A sum of squares for a Heisenberg magnet on a graph of seven sites and eight bonds

Site i has spin sᵢ and spin vector Sᵢ (ħ = 1). Enclose the lowest eigenvalue E₀ of
  (a) H = S₁·S₂ + 3S₂·S₃ + 3S₂·S₄ + 3S₂·S₅ + 2S₄·S₅ + S₄·S₆ + S₅·S₆ + S₆·S₇, with all spins 1/2
  (b) H = S₁·S₂ + S₂·S₃ + S₂·S₄ + S₂·S₅ + S₄·S₅ + S₄·S₆ + S₅·S₆ + S₆·S₇, with all spins 1/2

Bounds are rounded outwards (lower ones down, upper ones up). Percentages come from the rounded numbers as printed.

(a) The aim is to write the energy as a constant plus squares A†A, whose means cannot be negative. Write [i j] for 4Sᵢ·Sⱼ. For spins ½, [i j]² = 3 − 2[i j] and [i j][j k] + [j k][i j] = 2[i k]. H is unchanged by the site permutation (4 5). Average the ground state over the group that this generates, and write ≃ between operators that then have equal means. Let K = 4H ≃ [1 2] + 3[2 3] + 6[2 4] + 2[4 5] + 2[4 6] + [6 7], and take
  A₁ = [1 4] + [1 5] − [3 4] − [3 5]
    A₁² = 12 − 2[1 4] + 4[4 5] − 4[1 3] − 2[1 4][3 5] − 2[1 5] − 2[1 5][3 4] − 2[3 4] − 2[3 5] ≃ 12 − 4[1 4] + 4[4 5] − 4[1 3] − 4[1 4][3 5] − 4[3 4]
  A₂ = 2 − [4 7] − [5 7]
    A₂² = 10 − 6[4 7] − 6[5 7] + 2[4 5] ≃ 10 − 12[4 7] + 2[4 5]
  A₃ = 12 + [1 2] + 3[2 3] + 3[2 4] + 3[2 5]
    A₃² = 228 + 22[1 2] + 54[2 3] + 54[2 4] + 54[2 5] + 6[1 3] + 6[1 4] + 6[1 5] + 18[3 4] + 18[3 5] + 18[4 5] ≃ 228 + 22[1 2] + 54[2 3] + 108[2 4] + 6[1 3] + 12[1 4] + 36[3 4] + 18[4 5]
  A₄ = 4 + [4 6] + [5 6] + [6 7]
    A₄² = 25 + 6[4 6] + 6[5 6] + 6[6 7] + 2[4 5] + 2[4 7] + 2[5 7] ≃ 25 + 12[4 6] + 6[6 7] + 2[4 5] + 4[4 7]
  A₅ = 2 − [1 4] − [3 4] − 2[3 5] + [4 5]
    A₅² = 25 − 6[1 4] − 10[3 4] − 18[3 5] + 6[4 5] + 2[1 3] + 4[1 4][3 5] − 2[1 5] ≃ 25 − 8[1 4] − 28[3 4] + 6[4 5] + 2[1 3] + 4[1 4][3 5]
Let W = A₁² + A₂² + A₃² + 3A₄² + A₅², and compare it with the energy term by term:
operator | coefficient in W | in 18K
[1 2] | 22 | 18
[2 3] | 54 | 54
[2 4] | 108 | 108
[4 5] | 4 + 2 + 18 + 3·2 + 6 = 36 | 36
[4 6] | 3·12 = 36 | 36
[6 7] | 3·6 = 18 | 18
[1 4] | −4 + 12 − 8 = 0 | 0
[1 3] | −4 + 6 + 2 = 4 | 0
[1 4][3 5] | −4 + 4 = 0 | 0
[3 4] | −4 + 36 − 28 = 4 | 0
[4 7] | −12 + 3·4 = 0 | 0
1 | 12 + 10 + 228 + 3·25 + 25 = 350 | 0
So 18K ≃ W − 350 − 4[1 2] − 4[1 3] − 4[3 4]. As ⟨W⟩ ≥ 0 and each bracket is −3 or 1, 4E₀ ≥ (−350 − 4 − 4 − 4)/18 = −181/9 ≥ −20.1112.

For an upper bound, take 4a − b, where a = (2,3)(4,5)(6,7), b = (1,2)(4,5)(6,7) are products of singlets (↑↓ − ↓↑)/√2, with the free spin up. Between two of them, Sᵢ·Sⱼ is −3/4 or 3/4 times the overlap if their bonds link i to j in an odd or even number of steps, and otherwise 0. So
  ⟨a|H|a⟩ = (3/4)(−3 − 2 − 1) = −9/2
  ⟨a|b⟩ = −1/2, ⟨a|H|b⟩ = (−3/8)(−1 − 3 − 2 − 1) = 21/8
  ⟨b|H|b⟩ = (3/4)(−1 − 2 − 1) = −3
and ⟨H⟩ = [16·(−9/2) − 8·(21/8) − 3]/[16 − 8·(−1/2) + 1] = −32/7 ≤ −4.5714.

Hence −5.0278 ≤ E₀ ≤ −4.5714, a gap of 10% of the trial energy's depth below the spectrum's mean (at 0). Numerically (uncertified) E₀ ≈ −4.5754, so the lower bound has over 99% of the slack.

(b) H is unchanged by the site permutations (1 3) and (4 5). Average the ground state over the group that these generate, and write ≃ between operators that then have equal means. Let K = 4H ≃ 2[1 2] + 2[2 4] + [4 5] + 2[4 6] + [6 7], and take
  A₁ = 5 + [1 2] + [2 3] + [2 4] + [2 5]
    A₁² = 37 + 8[1 2] + 8[2 3] + 8[2 4] + 8[2 5] + 2[1 3] + 2[1 4] + 2[1 5] + 2[3 4] + 2[3 5] + 2[4 5] ≃ 37 + 16[1 2] + 16[2 4] + 2[1 3] + 8[1 4] + 2[4 5]
  A₂ = 3 − 2[1 4] − 2[1 5] + [4 5]
    A₂² = 36 − 24[1 4] − 24[1 5] + 12[4 5] ≃ 36 − 48[1 4] + 12[4 5]
  A₃ = 4 + [4 6] + [5 6] + [6 7]
    A₃² = 25 + 6[4 6] + 6[5 6] + 6[6 7] + 2[4 5] + 2[4 7] + 2[5 7] ≃ 25 + 12[4 6] + 6[6 7] + 2[4 5] + 4[4 7]
  A₄ = [4 5] − 3[4 7] − 2[5 7]
    A₄² = 42 + 10[4 5] − 14[5 7] − 22[4 7] ≃ 42 + 10[4 5] − 36[4 7]
Let W = 30A₁² + 5A₂² + 40A₃² + 4A₄²:
operator | in W | in 240K
[1 2] | 30·16 = 480 | 480
[2 4] | 30·16 = 480 | 480
[4 5] | 30·2 + 5·12 + 40·2 + 4·10 = 240 | 240
[4 6] | 40·12 = 480 | 480
[6 7] | 40·6 = 240 | 240
[1 3] | 30·2 = 60 | 0
[1 4] | 30·8 + 5·(−48) = 0 | 0
[4 7] | 40·4 + 4·(−36) = 16 | 0
1 | 30·37 + 5·36 + 40·25 + 4·42 = 2458 | 0
So 240K ≃ W − 2458 − 60[1 3] − 16[4 7]. Thus 4E₀ ≥ (−2458 − 60 − 16)/240 = −1267/120 ≥ −10.5584.

For an upper bound, take the state with
  S₁ + S₃ (spin 1) and S₂ coupled to spin 1/2 up, with scalar product −1 and ⟨S₁ᶻ⟩ = ⟨S₃ᶻ⟩ = 1/3, ⟨S₂ᶻ⟩ = −1/6
  the singlets S₄·S₅ = S₆·S₇ = −3/4
In a group of sites at its largest spin p, Sᵢ acts as sᵢ/p times the group's spin, and an inner bond gives sᵢsⱼ. The moments follow from a rule: if spins p and q are coupled to total spin S with Sᶻ = S, the first has the mean z component [S(S+1) + p(p+1) − q(q+1)]/(2S + 2). A bond between separate factors of the state gives ⟨Sᵢᶻ⟩⟨Sⱼᶻ⟩. This gives ⟨H⟩ = −1/2 − 1/2 − 3/4 − 3/4 = −5/2 = −2.5.

Hence −2.6396 ≤ E₀ ≤ −2.5, a gap of 5.6% of the trial energy's depth below the spectrum's mean (at 0). Numerically E₀ ≈ −2.5000, so the lower bound has all of the slack.